When does the finite-range well (1 − r³)² first bind in the s wave? Pointwise and averaged bounds

Take H = −∇² − g v(r) (ħ = 1, mass ½) in the continuum in three dimensions, with v(r) = (1 − r³)² for r < 1 and v = 0 beyond. Bound states with ℓ = 0 appear at g = g₁, g₂, …. Write the radial function at zero energy as f, and bound g₁ by iterating from f₀ = 1 − r/2. Compare the start 1 − r²/3, and the case of ℓ = 1.

Bounds are rounded outwards (lower ones down, upper ones up), and Temple's parameter ρ is rounded down. Errors and gaps come from the printed numbers.

Let h = Gf be the bounded solution of −h″ − 2h′/r = v f on r ≤ 1 with h′(1) = −h(1), which joins on to the radial function 1/r outside. G has a positive kernel and eigenvalues 1/gⱼ, so g₁ lies between the extremes of f/Gf for any positive f (Collatz–Wielandt). Put fₙ₊₁ = Gfₙ.

v f₀ = 1 − r/2 − 2r³ + r⁴ + r⁶ − r⁷/2
f₁ = 61/360 − r²/6 + r³/24 + r⁵/15 − r⁶/42 − r⁸/72 + r⁹/180
f₀/f₁ has an interior minimum just above 5.45 at r ≈ 0.32, and has its maximum (1/2)/(199/2520) = 1260/199 ≈ 6.3317 at r = 1.
v f₁ = 61/360 − r²/6 − 107r³/360 + 2r⁵/5 + 157r⁶/2520 − 113r⁸/360 + 239r⁹/2520 + 17r¹¹/180 − 11r¹²/315 − r¹⁴/72 + r¹⁵/180
f₂ = 11436979/381180800 − 61r²/2160 + r⁴/120 + 107r⁵/10800 − r⁷/140 − 157r⁸/181440 + 113r¹⁰/39600 − 239r¹¹/332640 − 17r¹³/32760 + 11r¹⁴/66150 + r¹⁶/19584 − r¹⁷/55080
f₁/f₂ has an interior minimum just above 5.645 at r ≈ 0.15, and has its maximum (199/2520)/(167359/12117600) = 33660/5887 ≈ 5.7177 at r = 1. Then f₃ is found in the same way, but not written out.

G is symmetric, so aᵢ₊ⱼ = ∫₀¹ r² v fᵢ fⱼ dr depends only on i + j, and each aₖ/aₖ₊₁ is a Rayleigh quotient above g₁.
a₀ = 1/3 − 1/4 + 1/20 − 1/3 + 2/7 − 1/16 + 1/9 − 1/10 + 1/44 = 3163/55440 ≈ 0.05705267
a₁ ≈ 0.010026112, a₀/a₁ ≈ 5.690408
a₂ ≈ 0.0017646417, a₁/a₂ ≈ 5.681670
a₃ ≈ 0.00031062909, a₂/a₃ ≈ 5.680864
a₄ ≈ 0.000054680765, a₃/a₄ ≈ 5.680774

Temple's inequality needs a number ρ ≤ g₂. Here Tr G = ∫₀¹ r v dr = 9/40 = 0.225, so g₁ ≤ a₁/a₂ ≤ 5.682 gives g₂ ≥ 1/(9/40 − 1/5.682) ≥ 20.4. With ρ = 20.4, g₁ ≥ (ρaₖ₊₁ − aₖ)/(ρaₖ₊₂ − aₖ₊₁) if the numerator is positive, and k = 0 gives about 0.147480/0.0259726. The row for fₙ gives the extremes of fₙ₋₁/fₙ, and then Temple's lower and Rayleigh's upper bound from the unrounded moments up to a₂ₙ, each pair with its relative gap.

iterate | least ratio | greatest | gap/g₁ | Temple | Rayleigh | gap/g₁
f₁ | 5.45 | 6.34 | 16% | 5.6782 | 5.68167 | 0.061%
f₂ | 5.645 | 5.718 | 1.3% | 5.680739 | 5.680775 | 0.00063%
f₃ | 5.6745 | 5.6845 | 0.18% | 5.68076166 | 5.68076219 | 9.3×10⁻⁶%

A validated node count gives 5.680761987 < g₁ < 5.680761989, and g₂ ≈ 44.69. Measured from the middle of that interval, the last step divided the least ratio's error by 5.7 and Rayleigh's by 64. Knowing g₂ ≥ 44.6 would raise Temple's bound at f₂ to 5.68076127, and cut its error from 0.00040% to 0.000013%.

Starting instead from f₀ = 1 − r²/3:
v f₀ = 1 − r²/3 − 2r³ + 2r⁵/3 + r⁶ − r⁸/3
f₁ = 57/280 − r²/6 + r⁴/60 + r⁵/15 − r⁷/84 − r⁸/72 + r¹⁰/330
f₀/f₁ has its minimum 1/(57/280) = 280/57 ≈ 4.9123 at r = 0, and has its maximum (2/3)/(193/1980) = 1320/193 ≈ 6.8394 at r = 1. Indeed f₀ − (280/57)f₁ = r²(2739 − 462r² − 1848r³ + 330r⁵ + 385r⁶ − 84r⁸)/5643 ≥ 0.
v f₁ = 57/280 − r²/6 − 57r³/140 + r⁴/60 + 2r⁵/5 + 57r⁶/280 − 19r⁷/420 − 113r⁸/360 + 67r¹⁰/1540 + 17r¹¹/180 − 83r¹³/4620 − r¹⁴/72 + r¹⁶/330
f₂ = 633691/17297280 − 19r²/560 + r⁴/120 + 19r⁵/1400 − r⁶/2520 − r⁷/140 − 19r⁸/6720 + 19r⁹/37800 + 113r¹⁰/39600 − 67r¹²/240240 − 17r¹³/32760 + 83r¹⁵/1108800 + r¹⁶/19584 − r¹⁸/112860
f₁/f₂ has its minimum (57/280)/(633691/17297280) = 3521232/633691 ≈ 5.5567 at r = 0, and has its maximum (193/1980)/(26258767/1551950400) ≈ 5.7610 at r = 1.
a₀ = 1/3 − 2/15 − 1/3 + 1/63 + 1/6 + 1/9 − 1/45 − 2/33 + 1/117 = 7751/90090 ≈ 0.08603619
a₁ = 5724919/380933280 ≈ 0.01502867, a₀/a₁ ≈ 5.724805
a₂ ≈ 0.0026431874, a₁/a₂ ≈ 5.685812
So a₁/a₂ gives g₁ ≤ 5.6859, an error of 0.090% instead of 0.016%, and f₁/f₂ lies between 5.55 and 5.761, a gap of 3.7% instead of 1.3%.

For ℓ = 1, the radial function is r f, −h″ − 4h′/r = v f with h′(1) = −3h(1), and aᵢ₊ⱼ = ∫₀¹ r⁴ v fᵢ fⱼ dr. From f₀ = 1 − 3r/4:
v f₀ = 1 − 3r/4 − 2r³ + 3r⁴/2 + r⁶ − 3r⁷/4
f₁ = 17/360 − r²/10 + r³/24 + r⁵/20 − r⁶/36 − r⁸/88 + r⁹/144
f₀/f₁ has an interior minimum just above 19.4 at r ≈ 0.23, and has its maximum (1/4)/(53/7920) = 1980/53 ≈ 37.358 at r = 1.
v f₁ = 17/360 − r²/10 − 19r³/360 + r⁵/4 − 23r⁶/360 − 93r⁸/440 + 5r⁹/48 + 4r¹¹/55 − r¹²/24 − r¹⁴/88 + r¹⁵/144
f₂ = 70067/32672640 − 17r²/3600 + r⁴/280 + 19r⁵/14400 − r⁷/280 + 23r⁸/31680 + 93r¹⁰/57200 − 5r¹¹/7392 − r¹³/2860 + r¹⁴/5712 + r¹⁶/26752 − r¹⁷/48960
f₁/f₂ has its minimum (17/360)/(70067/32672640) = 4628624/210201 ≈ 22.020 at r = 0, and has its maximum (53/7920)/(50359/193993800) = 7789145/302154 ≈ 25.779 at r = 1.
a₀ = 1/5 − 1/4 + 9/112 − 1/4 + 1/3 − 9/80 + 1/11 − 1/8 + 9/208 = 2491/240240 ≈ 0.01036880
a₁ = 416171/997682400 ≈ 0.0004171378, a₀/a₁ = 72413370/2913197 ≈ 24.85701
a₂ ≈ 0.000017212138, a₁/a₂ ≈ 24.23509
a₃ ≈ 7.1449175×10⁻⁷, a₂/a₃ ≈ 24.09004
a₄ ≈ 2.9706827×10⁻⁸, a₃/a₄ ≈ 24.05143
Tr G² = 387/200200 ≈ 0.0019331 and g₁ ≤ a₁/a₂ ≤ 24.24 allow ρ = 65.7. Temple's quotient at f₂ is about 0.00002972997/(1.237247×10⁻⁶), so the moments give 24.0291 ≤ g₁ ≤ 24.052, while f₁/f₂ lies between 22.0 and 25.8. These gaps are 0.095% and 16% of the node count's g₁ ≈ 24.04.